Anticommuting sets for a cluster–Ising model on two squares that share a corner

Each site has a spin ½ with Pauli matrices X, Y, Z, and a string is a product of these. Enclose the lowest eigenvalue E₀ of
  (a) H = −2X₁Z₂Z₃ − 2Z₁X₂Z₄ − 2Z₁X₃Z₄ − 2Z₂Z₃X₄Z₅Z₆ − 2Z₄X₅Z₇ − 2Z₄X₆Z₇ − 2Z₅Z₆X₇ + 3Y₁Y₂ + 3Y₁Y₃ + 3Y₂Y₄ + 3Y₃Y₄ + 3Y₄Y₅ + 3Y₄Y₆ + 3Y₅Y₇ + 3Y₆Y₇
  (b) H = −X₁Z₂Z₃ − Z₁X₂Z₄ − Z₁X₃Z₄ − Z₂Z₃X₄Z₅Z₆ − Z₄X₅Z₇ − Z₄X₆Z₇ − Z₅Z₆X₇ + 3Y₁Y₂ + 3Y₁Y₃ + 3Y₂Y₄ + 3Y₃Y₄ + 3Y₄Y₅ + 3Y₄Y₆ + 3Y₅Y₇ + 3Y₆Y₇

Bounds are rounded outwards (lower ones down, upper ones up). Percentages come from the rounded numbers as printed.

(a) Giving each term its own lowest eigenvalue, E₀ ≥ −38. These terms anticommute:
  X₁Z₂Z₃ with Y₂Y₄, Y₃Y₄
  Z₁X₂Z₄ with Y₁Y₃, Y₃Y₄, Y₄Y₅, Y₄Y₆
  Z₁X₃Z₄ with Y₁Y₂, Y₂Y₄, Y₄Y₅, Y₄Y₆
  Z₂Z₃X₄Z₅Z₆ with Y₁Y₂, Y₁Y₃, Y₅Y₇, Y₆Y₇
  Z₄X₅Z₇ with Y₂Y₄, Y₃Y₄, Y₄Y₆, Y₆Y₇
  Z₄X₆Z₇ with Y₂Y₄, Y₃Y₄, Y₄Y₅, Y₅Y₇
  Z₅Z₆X₇ with Y₄Y₅, Y₄Y₆
A sum Σ aP of mutually anticommuting strings squares to Σ a², so it is at least −√(Σ a²). Splitting the terms into such groups,
  −2X₁Z₂Z₃ + 3Y₂Y₄ ≥ −√(4 + 9) = −√13
  3Y₁Y₃ − 2Z₁X₂Z₄ ≥ −√(9 + 4) = −√13
  −2Z₁X₃Z₄ + 3Y₄Y₆ ≥ −√(4 + 9) = −√13
  3Y₃Y₄ − 2Z₄X₆Z₇ ≥ −√(9 + 4) = −√13
  3Y₄Y₅ − 2Z₅Z₆X₇ ≥ −√(9 + 4) = −√13
  −2Z₂Z₃X₄Z₅Z₆ + 3Y₅Y₇ ≥ −√(4 + 9) = −√13
  −2Z₄X₅Z₇ + 3Y₆Y₇ ≥ −√(4 + 9) = −√13
  3Y₁Y₂ ≥ −3
and E₀ ≥ −3 − 7√13 ≥ −28.2389.

Putting a = ⟨P⟩ gives Σ⟨P⟩² ≤ 1 on any such set. These inequalities can be added with weights, even where the sets overlap. The weighted sets
  6 × {Z₁X₂Z₄, Y₁Y₃}
  2 × {Z₁X₃Z₄, Y₁Y₂}
  1 × {X₁Z₂Z₃, Y₂Y₄}
  5 × {Z₁X₃Z₄, Y₂Y₄}
  6 × {X₁Z₂Z₃, Y₃Y₄}
  1 × {Z₁X₂Z₄, Y₄Y₅}
  4 × {Z₂Z₃X₄Z₅Z₆, Y₁Y₂}
  4 × {Z₅Z₆X₇, Y₄Y₅}
  3 × {Z₅Z₆X₇, Y₄Y₆}
  3 × {Z₄X₅Z₇, Y₄Y₆}
  1 × {Z₄X₆Z₇, Y₄Y₅}
  6 × {Z₄X₆Z₇, Y₅Y₇}
  3 × {Z₂Z₃X₄Z₅Z₆, Y₆Y₇}
  3 × {Z₄X₅Z₇, Y₆Y₇}
add up to 7⟨X₁Z₂Z₃⟩² + 7⟨Z₁X₂Z₄⟩² + 7⟨Z₁X₃Z₄⟩² + 7⟨Z₂Z₃X₄Z₅Z₆⟩² + 6⟨Z₄X₅Z₇⟩² + 7⟨Z₄X₆Z₇⟩² + 7⟨Z₅Z₆X₇⟩² + 6⟨Y₁Y₂⟩² + 6⟨Y₁Y₃⟩² + 6⟨Y₂Y₄⟩² + 6⟨Y₃Y₄⟩² + 6⟨Y₄Y₅⟩² + 6⟨Y₄Y₆⟩² + 6⟨Y₅Y₇⟩² + 6⟨Y₆Y₇⟩² ≤ 48. By Cauchy–Schwarz, with each squared coupling divided by its coefficient in that sum,
  ⟨H⟩² ≤ 48·(4/7 + 4/7 + 4/7 + 4/7 + 4/6 + 4/7 + 4/7 + 9/6 + 9/6 + 9/6 + 9/6 + 9/6 + 9/6 + 9/6 + 9/6) = 5408/7,
so E₀ ≥ −52√14/7 ≥ −27.7952.

For an upper bound, start from the uniform mixture with Y₁Y₃ = Y₂Y₄ = Y₃Y₄ = Y₄Y₆ = Y₅Y₇ = Y₆Y₇ = −1. With c = cos θ and s = sin θ, U = exp(iθG/2) has U†PU = cP + i·sPG if P anticommutes with G. Apply U in turn for
  G = Y₄Z₅X₆X₇, c₁ = 24/25, s₁ = 7/25
  G = X₁Z₂X₃Y₄, c₂ = 24/25, s₂ = 7/25
Only products of the fixed strings have nonzero means in the starting state, so ⟨X₁Z₂Z₃⟩ = s₂ = 7/25, ⟨Z₁X₂Z₄⟩ = ⟨Z₁X₃Z₄⟩ = ⟨Z₂Z₃X₄Z₅Z₆⟩ = ⟨Z₄X₅Z₇⟩ = ⟨Z₄X₆Z₇⟩ = 0, ⟨Z₅Z₆X₇⟩ = s₁ = 7/25, ⟨Y₁Y₂⟩ = ⟨Y₁Y₃⟩ = ⟨Y₅Y₇⟩ = ⟨Y₆Y₇⟩ = −1, ⟨Y₂Y₄⟩ = ⟨Y₃Y₄⟩ = −c₂ = −24/25, ⟨Y₄Y₅⟩ = ⟨Y₄Y₆⟩ = −c₁ = −24/25. This gives ⟨H⟩ = −2·(7/25) − 2·(7/25) + 3·(−1) + 3·(−1) + 3·(−24/25) + 3·(−24/25) + 3·(−24/25) + 3·(−24/25) + 3·(−1) + 3·(−1) = −24.64.

Hence −27.7952 ≤ E₀ ≤ −24.64, a gap of 13% of the trial energy's depth below the spectrum's mean (at 0). Numerically (uncertified) E₀ ≈ −25.5813, so the lower bound has 70% of the slack. In the numerical ground state the sets have Σ⟨P⟩² ≈ 0.97, 0.97, 0.92, 0.83, 0.92, 0.83, 0.96, 0.92, 0.92, 0.83, 0.83, 0.97, 0.96, 0.97. Equality in the bound would need, among other things, ⟨Z₄X₅Z₇⟩ ≈ 0.58, ⟨Z₂Z₃X₄Z₅Z₆⟩ ≈ 0.49 and ⟨Z₁X₂Z₄⟩ ≈ 0.49, where that state has 0.20, 0.17 and 0.20.

(b) Term by term, E₀ ≥ −31. Grouping the terms,
  −X₁Z₂Z₃ + 3Y₂Y₄ ≥ −√(1 + 9) = −√10
  3Y₁Y₃ − Z₁X₂Z₄ ≥ −√(9 + 1) = −√10
  −Z₁X₃Z₄ + 3Y₄Y₅ ≥ −√(1 + 9) = −√10
  3Y₃Y₄ − Z₄X₅Z₇ ≥ −√(9 + 1) = −√10
  −Z₂Z₃X₄Z₅Z₆ + 3Y₆Y₇ ≥ −√(1 + 9) = −√10
  3Y₄Y₆ − Z₅Z₆X₇ ≥ −√(9 + 1) = −√10
  −Z₄X₆Z₇ + 3Y₅Y₇ ≥ −√(1 + 9) = −√10
  3Y₁Y₂ ≥ −3
and E₀ ≥ −3 − 7√10 ≥ −25.1360.

The weighted sets
  1 × {Z₁X₂Z₄, Y₁Y₃}
  1 × {Z₁X₃Z₄, Y₂Y₄}
  1 × {X₁Z₂Z₃, Y₃Y₄}
  1 × {Z₂Z₃X₄Z₅Z₆, Y₁Y₂}
  1 × {Z₅Z₆X₇, Y₄Y₅}
  1 × {Z₄X₅Z₇, Y₄Y₆}
  1 × {Z₄X₆Z₇, Y₅Y₇}
  1 × {Z₄X₅Z₇, Y₆Y₇}
add up to ⟨X₁Z₂Z₃⟩² + ⟨Z₁X₂Z₄⟩² + ⟨Z₁X₃Z₄⟩² + ⟨Z₂Z₃X₄Z₅Z₆⟩² + 2⟨Z₄X₅Z₇⟩² + ⟨Z₄X₆Z₇⟩² + ⟨Z₅Z₆X₇⟩² + ⟨Y₁Y₂⟩² + ⟨Y₁Y₃⟩² + ⟨Y₂Y₄⟩² + ⟨Y₃Y₄⟩² + ⟨Y₄Y₅⟩² + ⟨Y₄Y₆⟩² + ⟨Y₅Y₇⟩² + ⟨Y₆Y₇⟩² ≤ 8. By Cauchy–Schwarz,
  ⟨H⟩² ≤ 8·(1 + 1 + 1 + 1 + 1/2 + 1 + 1 + 9 + 9 + 9 + 9 + 9 + 9 + 9 + 9) = 628,
so E₀ ≥ −2√157 ≥ −25.0600.

For an upper bound, take the uniform mixture with Y₁Y₃ = Y₂Y₄ = Y₃Y₄ = Y₄Y₆ = Y₅Y₇ = Y₆Y₇ = −1. Only products of the fixed strings have nonzero means, so ⟨X₁Z₂Z₃⟩ = ⟨Z₁X₂Z₄⟩ = ⟨Z₁X₃Z₄⟩ = ⟨Z₂Z₃X₄Z₅Z₆⟩ = ⟨Z₄X₅Z₇⟩ = ⟨Z₄X₆Z₇⟩ = ⟨Z₅Z₆X₇⟩ = 0, ⟨Y₁Y₂⟩ = ⟨Y₄Y₅⟩ = −1. This gives ⟨H⟩ = 3·(−1) + 3·(−1) + 3·(−1) + 3·(−1) + 3·(−1) + 3·(−1) + 3·(−1) + 3·(−1) = −24.

Hence −25.0600 ≤ E₀ ≤ −24, a gap of 4.4% of the trial energy's depth below the spectrum's mean (at 0). Numerically E₀ ≈ −24.3791, so the lower bound has 64% of the slack. In the ground state the sets have Σ⟨P⟩² ≈ 0.99, 0.96, 0.98, 0.99, 0.98, 0.96, 0.99, 0.99. Equality in the bound would need, among other things, ⟨Z₂Z₃X₄Z₅Z₆⟩ ≈ 0.32, ⟨Z₁X₂Z₄⟩ ≈ 0.32 and ⟨Z₁X₃Z₄⟩ ≈ 0.32, where that state has 0.08, 0.09 and 0.09.